Ground-state positivity for a compass model in a field on an open chain of four sites

Each site has a spin ½ with Pauli matrices X, Y, Z, and a string is a product of these. Without a trial state, bound ⟨O⟩ from below in every ground state, for
  (a) H = −Z₁Z₂ − X₂X₃ − Z₃Z₄ − 2Y₁ − Y₂ − Y₃ − 2Y₄
    O = Y₁
  (b) H = −X₁X₂ − 2Z₂Z₃ − X₃X₄ − X₁ − X₂ − X₃ − X₄
    O = X₁X₂
  (c) H = −2X₁X₂ − 2Z₂Z₃ − 2X₃X₄ − 2Y₁ − Y₂ − Y₃ − 2Y₄
    O = Y₄

Lower bounds are rounded down. Percentages come from the rounded numbers as printed.

(a) No operator A can lower a ground state's energy E₀, so ⟨A†[H, A]⟩ = ⟨A†(H − E₀)A⟩ ≥ 0. Write Re for the Hermitian part. A commutator with H has mean 0 in any eigenstate. Take
  A₁ = 5X₁ − 6iZ₁ − iY₁Z₂
    [H, A₁] = −10iY₁Z₂ − 22X₁ + 2Y₁Y₂X₃ + 20iZ₁ − 2Y₁X₂
    Re(A₁†[H, A₁]) = −220 + 28Z₁Z₂ + 2X₂X₃ + 232Y₁ + 2Y₂ + 12X₁Y₂X₃ − 12X₁X₂
  i[H, X₁Z₂]/2 = Y₁ − X₁Y₂X₃ − 2Z₁Z₂ + X₁X₂, whose mean is 0
Let W = Re(A₁†[H, A₁]) + 12(i[H, X₁Z₂]/2), and compare it with O term by term:
operator | coefficient in W | in 244·O
Y₁ | 232 + 12 = 244 | 244
Z₁Z₂ | 28 + 12·(−2) = 4 | 0
X₂X₃ | 2 | 0
Y₂ | 2 | 0
X₁Y₂X₃ | 12 + 12·(−1) = 0 | 0
X₁X₂ | −12 + 12 = 0 | 0
1 | −220 | 0
So 244·O = W + 220 − 4Z₁Z₂ − 2X₂X₃ − 2Y₂. As ⟨W⟩ ≥ 0 and no string's mean exceeds 1 in size, ⟨O⟩ ≥ (220 − 4 − 2 − 2)/244 = 53/61 ≥ 0.8688.

Numerically (uncertified) the mean is 0.955, of which the bound proves 91%.

(b) Take
  A₁ = Y₁ + iZ₁
    [H, A₁] = −2iZ₁X₂ − 2Y₁X₂ − 2iZ₁ − 2Y₁
    Re(A₁†[H, A₁]) = −4 + 4X₁X₂ − 4X₂ + 4X₁
  A₂ = 2Y₂ + 8iX₁Z₂ + iX₂Z₃ + 2X₁Y₂
    [H, A₂] = −8iX₁Z₂ − 12Y₂ − 8iZ₂ + 8iX₂Z₃ + 8iX₁X₂Z₃ − 2X₂Y₃X₄ − 16X₁Y₂ − 2X₂Y₃
    Re(A₂†[H, A₂]) = −112 + 128X₁X₂ + 160X₂ + 20Z₂Z₃ + 16X₁Z₂Z₃ + 2X₃X₄ − 112X₁ + 2X₃ − 16X₁Y₂Y₃X₄ − 16X₁Y₂Y₃
  i[H, X₁Y₂Z₃]/2 = Z₂Z₃ − 2X₁X₂ − X₁Y₂Y₃X₄ + X₁Z₂Z₃ − X₁Y₂Y₃, whose mean is 0
Let W = 40Re(A₁†[H, A₁]) + Re(A₂†[H, A₂]) − 16(i[H, X₁Y₂Z₃]/2):
operator | in W | in 320·O
X₁X₂ | 40·4 + 128 − 16·(−2) = 320 | 320
X₂ | 40·(−4) + 160 = 0 | 0
X₁ | 40·4 − 112 = 48 | 0
Z₂Z₃ | 20 − 16 = 4 | 0
X₁Z₂Z₃ | 16 − 16 = 0 | 0
X₃X₄ | 2 | 0
X₃ | 2 | 0
X₁Y₂Y₃X₄ | −16 − 16·(−1) = 0 | 0
X₁Y₂Y₃ | −16 − 16·(−1) = 0 | 0
1 | 40·(−4) − 112 = −272 | 0
So 320·O = W + 272 − 48X₁ − 4Z₂Z₃ − 2X₃X₄ − 2X₃. Thus ⟨O⟩ ≥ (272 − 48 − 4 − 2 − 2)/320 = 0.675.

Numerically the mean is 0.894, of which the bound proves 76%.

(c) Squares have nonnegative means in any state. Take
  A₁ = 4X₄ − 3iZ₄
    [H, A₁] = 12X₃Y₄ + 16iZ₄ − 12X₄
    Re(A₁†[H, A₁]) = −96 + 36X₃X₄ + 100Y₄
  A₂ = 2 − 3X₃X₄ + 2iX₃Z₄
    A₂†A₂ = 17 − 12X₃X₄ − 12Y₄
Let W = Re(A₁†[H, A₁]) + 3A₂†A₂:
operator | in W | in 64·O
Y₄ | 100 + 3·(−12) = 64 | 64
X₃X₄ | 36 + 3·(−12) = 0 | 0
1 | −96 + 3·17 = −45 | 0
So 64·O = W + 45. As ⟨W⟩ ≥ 0, ⟨O⟩ ≥ 45/64 ≥ 0.7031.

Numerically the mean is 0.874, of which the bound proves 80%.